Spin conditions in density-matrix bounds: dimethylberyllium (CH₃BeCH₃) with Be–C1 at 2.1 Å, (4e, 6o)

The model geometry is D3d, with these bond lengths in Å: each Be–C 1.72; C1–H1, C1–H2, C1–H3, C2–H4, C2–H5, C2–H6 1.09. Angles: C1–Be–C2 180°, H1–C1–Be 114°. Dihedrals: H1–C1–C2–H4 60°, H3–C1–C2–H4 180°. From there Be–C1 is set to 2.1 Å, the pieces moving rigidly. H is the Coulomb Hamiltonian of 4 electrons in the 6 natural orbitals of a CASSCF/cc-pVDZ solution, averaged equally over ³A″ and ¹A′, with 9 inner orbitals (7 a′, 2 a″) kept full. This finite model is defined by its integrals in double precision, and its lower bounds say nothing about the continuum.

Orbitals (Cs labels; main atomic weights; outer means beyond the valence shells):
1 (a′): σ(Be–C2); C2 2p 54%, Be 2s 26%
2 (a′): σ(Be–C1); C1 2p 65%, Be 2s 11%
3 (a″): Be 2p
4 (a′): σ*(Be–C); Be 2s 57%, C1 2p 17%
5 (a′): σ*(Be–C); Be 2p 72%, non-valence 14%
6 (a′): partly outer

The determinant Φ with occupations |211000⟩ and unpaired spins up lies at −93.6403 hartree. E is H's lowest triplet eigenvalue, in millihartree (mEh) from there, and −E will be called the correlation energy. How much does each way of imposing the spin tighten the lower bound, and can the bounds order the triplet and the singlet of this H?

Energy bounds are rounded outwards (lower ones down, upper ones up), unless marked ≈. The gaps and percentages that follow come from the printed numbers, and are rounded up where marked ≤.

⟨H⟩ is linear in the one- and two-electron density matrices (the moments), so its minimum under conditions that every state obeys is a lower bound, here certified in interval arithmetic. The minimizing moments are called the optimum. With annihilators a, occupations n = a†a and their total N, ⟨B†B⟩ ≥ 0 for any linear combination B of monomials aa (D), a†a† (Q) or a†a (G). For aaa (T1) or a†aa (T2), the three-electron terms cancel in ⟨B†B + BB†⟩ ≥ 0. T2′ is ⟨B†B + CC†⟩ ≥ 0, where C is of type a†aa and B adds single annihilators to it.

Full CI (50 ³A″ functions) gives a state Ψ with the leading weights |211000⟩ 0.955, |201100⟩ 0.019, |111100⟩ 0.0088, |011110⟩ 0.0037, |011200⟩ 0.0036, |011002⟩ 0.0031 and occupations 1.961, 0.981, 1.000, 0.041, 0.010, 0.006. Ψ proves E ≤ −31.020 and is numerically exact, so a lower bound's gap to that is its own slack. The lowest singlet (¹A′, led by |220000⟩ 0.956, |200200⟩ 0.013) is at most −233.795 and the lowest quintet (⁵A″, led by |111100⟩ 0.983, |011110⟩ 0.0084) is at most 266.7.

With only ⟨X(N − 4)⟩ = 0, for X = 1 or a†a, every spin is admitted, so the singlet caps the bound at −233.795. ⟨X(S_z − 1)⟩ = 0 admits every S ≥ 1. ⟨S²⟩ = 2 on spin-averaged moments admits mixtures, such as 2/3 singlet and 1/3 quintet (2/3×0 + 1/3×6 = 2). Those trial states give 2/3×(−233.795) + 1/3×266.7 ≈ −67.0, which is below E and caps that bound. One can also fix ⟨S²⟩ together with any S_z of the triplet. In the top component, S_z = 1, which is Ψ's and has 3 ↑ and 1 ↓ electrons, ⟨S₋S₊⟩ = 2 − 1×2 = 0, so ⟨XS₊⟩ = 0 as well.

Lower bounds on E, with gaps over the correlation energy:
imposed | moments | DQG | DQG+T1 | DQG+T1+T2′ | seconds | ⟨S²⟩ at DQG
no spin | 237 | −235 (658%) | −235 (658%) | −234 (654%) | 0.1/0.3/1.2 | 0.00
S², averaged | 237 | −77.8 (151%) | −71.7 (131%) | −67.5 (118%) | 0.1/0.2/1 | 2.00
S_z = 1 alone | 578 | −31.029 (0.029%) | −31.022 (≤ 0.0065%) | −31.021 (≤ 0.0033%) | 0.6/1.0/4.9 | 2.00
S², S_z = 0 | 578 | −77.7 (150%) | −71.6 (131%) | −67.4 (117%) | 0.4/0.5/3.2 | 2.00
S², S_z = 1, S₊ | 578 | −31.029 (0.029%) | −31.022 (≤ 0.0065%) | −31.021 (≤ 0.0033%) | 0.4/1/4.7 | 2.00

The top component closes 99.98% of the averaged DQG gap. In a true triplet, the projection theorem gives that component's n↑, n↓ = n/2 ± 1/2 ⟨s·S⟩ for an orbital with occupation n and spin s. At the DQG optima (uncertified):
orbital | n↑, n↓ in Ψ | top component | averaged n | averaged ⟨s·S⟩ | implied n↑, n↓
1 | 0.984, 0.977 | 0.984, 0.977 | 1.643 | 0.495 | 1.069, 0.574
2 | 0.977, 0.004 | 0.977, 0.004 | 1.614 | 0.499 | 1.057, 0.558
3 | 0.993, 0.007 | 0.993, 0.007 | 0.373 | 0.544 | 0.459, −0.086
4 | 0.036, 0.005 | 0.036, 0.005 | 0.342 | 0.453 | 0.398, −0.056
5 | 0.006, 0.004 | 0.006, 0.004 | 0.020 | 0.004 | 0.012, 0.008
6 | 0.003, 0.003 | 0.003, 0.003 | 0.009 | 0.005 | 0.007, 0.002
No triplet has n₁↑ = 1.069, n₂↑ = 1.057, n₃↓ = −0.086 or n₄↓ = −0.056.

With averaged moments, the DQG optimum violates T1, for example on orbitals 2 [σ(Be–C1)], 3 [Be 2p] and 4 [σ*(Be–C)]. Take B₁ = a₄↑a₃↑a₂↓ and B₂ = a₄↑a₃↓a₂↑ (braces are anticommutators).
rounded mean of | averaged Ψ | DQG
{B₁†, B₁} = n₂↓n₃↑n₄↑ + (1−n₂↓)(1−n₃↑)(1−n₄↑) = 1 − n₂↓ − n₃↑ − n₄↑ + n₂↓n₃↑ + n₂↓n₄↑ + n₃↑n₄↑ | 0.172 | 0.061
{B₂†, B₂} = n₂↑n₃↓n₄↑ + (1−n₂↑)(1−n₃↓)(1−n₄↑) | 0.170 | 0.049
{B₁†, B₂} = [n₄↑ + (1−n₄↑)]a†₂↓a†₃↑a₃↓a₂↑ = a†₂↓a†₃↑a₃↓a₂↑ | 0.158 | 0.061
In the last column the cross term's size exceeds the Cauchy–Schwarz limit √(0.061×0.049) = 0.055. For B = B₁ − B₂, ⟨B†B + BB†⟩ = 0.061 + 0.049 − 2×0.061 = −0.012, against 0.026 in the averaged Ψ.

With averaged moments, the DQG optimum violates T2, for example on orbitals 2 [σ(Be–C1)], 3 [Be 2p] and 4 [σ*(Be–C)]. Take B₁ = a†₃↓a₄↑a₂↓ and B₂ = a†₃↑a₄↑a₂↑.
rounded mean of | averaged Ψ | DQG
{B₁†, B₁} = n₂↓(1−n₃↓)n₄↑ + (1−n₂↓)n₃↓(1−n₄↑) = n₃↓ − n₂↓n₃↓ + n₂↓n₄↑ − n₃↓n₄↑ | 0.172 | 0.059
{B₂†, B₂} = n₂↑(1−n₃↑)n₄↑ + (1−n₂↑)n₃↑(1−n₄↑) | 0.170 | 0.047
{B₁†, B₂} = −[n₄↑ + (1−n₄↑)]a†₂↓a†₃↑a₃↓a₂↑ = −a†₂↓a†₃↑a₃↓a₂↑ | −0.158 | −0.061
In the last column the cross term's size exceeds the Cauchy–Schwarz limit √(0.059×0.047) = 0.053. For B = B₁ + B₂, ⟨B†B + BB†⟩ = 0.059 + 0.047 − 2×0.061 = −0.016, against 0.026 in the averaged Ψ.

The singlet is bounded with averaged moments and ⟨S²⟩ = 0. With the top component's bounds and the two trial energies, that encloses its height above the triplet.
conditions | singlet ≥ | at least | at most
DQG | −234.591 | −234.591 − (−31.020) = −203.571 | −233.795 − (−31.029) = −202.766
DQG+T1 | −234.072 | −234.072 − (−31.020) = −203.052 | −233.795 − (−31.022) = −202.773
DQG+T1+T2′ | −233.800 | −233.800 − (−31.020) = −202.780 | −233.795 − (−31.021) = −202.774
DQG proves that the singlet is the lower of the two in these orbitals, and the last rung pins the splitting to a width of 0.006, or 0.0030% of the trial energies' difference.